Barta's bound for the XXZ model on a ring of 7 with a dangling site on each vertex

For 14 spins 1/2, H = Σ (−SᵢˣSⱼˣ − SᵢʸSⱼʸ + SᵢᶻSⱼᶻ) over 14 bonds: 1–2, 1–7, 1–8, 2–3, 2–9, 3–4, 3–10, 4–5, 4–11, 5–6, 5–12, 6–7, 6–13, 7–14. Bound the lowest energy E with total Sᶻ = 0, and the step from E to the lowest energy with Sᶻ = 1.

Bounds are rounded outwards (lower ones down, upper ones up) unless marked “about”. Errors and the step's range come from the printed bounds.

Every exchange element is −1/2, though the graph has odd loops, so E ≥ min Hψ/ψ for any ψ > 0 on the 3432 configurations with 7 spins down. If a counts antiparallel bonds, ψ = 1 has Hψ/ψ = 3.5 − a. As a is at most 13 and averages 14×2×7×7/(14×13) = 98/13, −9.5 ≤ E ≤ −4.038.

Take ψ = tᵃ with t = 1.37. Exchanging an antiparallel bond's spins adds −½t^(the change in a) to the diagonal energy. The worst configuration at each a:
a | configurations | down spins of the worst | Hψ/ψ
13 | 14 | {2,4,6,7,8,10,12} | −3 − ½(2 + 7t⁻² + 4t⁻⁴) ≥ −6.433
11 | 238 | {3,4,6,7,8,9,12} | −2 − ½(8 + 3t⁻²) ≥ −6.800
9 | 1078 | {3…9} | −1 − ½(3t² + 6) ≥ −6.816
7 | 1486 | {1…7} | −½(7t²) ≥ −6.570
5 | 560 | {1,4…8,11} | 1 − ½(2t⁴ + 3t²) ≥ −5.339
3 | 56 | {1,2,3,4,8,9,11} | 2 − ½(2t⁴ + t²) ≥ −2.462
So E ≥ −6.816. Raising t worsens the row a = 9, and lowering it a = 11. Numerically, those values of a hold 22% and 48% of the true state's weight.

For comparison, H is half the sum of the stars of 1 and 3 bonds around every site, with the minima −(1 + 2)/4 and −(3 + 2)/4, so E ≥ ½(−7×0.75 − 7×1.25) = −7.

The eigenvector certifies −6.01717 ≤ E ≤ −6.01716. Barta's and Rayleigh's bounds, each optimized, with parameters counted after symmetry and errors relative to that upper end:
  tᵃ (1 parameter): −6.803 (13%) and −5.503 (8.5%)
  a factor per bond (2 parameters): −6.280 (4.4%) and −5.816 (3.3%)
  + pairs at distance 2 (4 parameters): −6.209 (3.2%) and −5.845 (2.9%)
  + all pairs (8 parameters): −6.156 (2.3%) and −5.985 (0.53%)
Rayleigh's best t is about 1.603, and at its unrounded value Barta's bound is about −9.5.

With 6 spins down, such functions give [−5.853, −5.546]. So by them alone the step lies between −5.853 + 5.985 = 0.132 and −5.546 + 6.156 = 0.61. That sector's eigenvector certifies [−5.59306, −5.59305], and the two eigenvectors narrow the difference to [0.4241, 0.42412].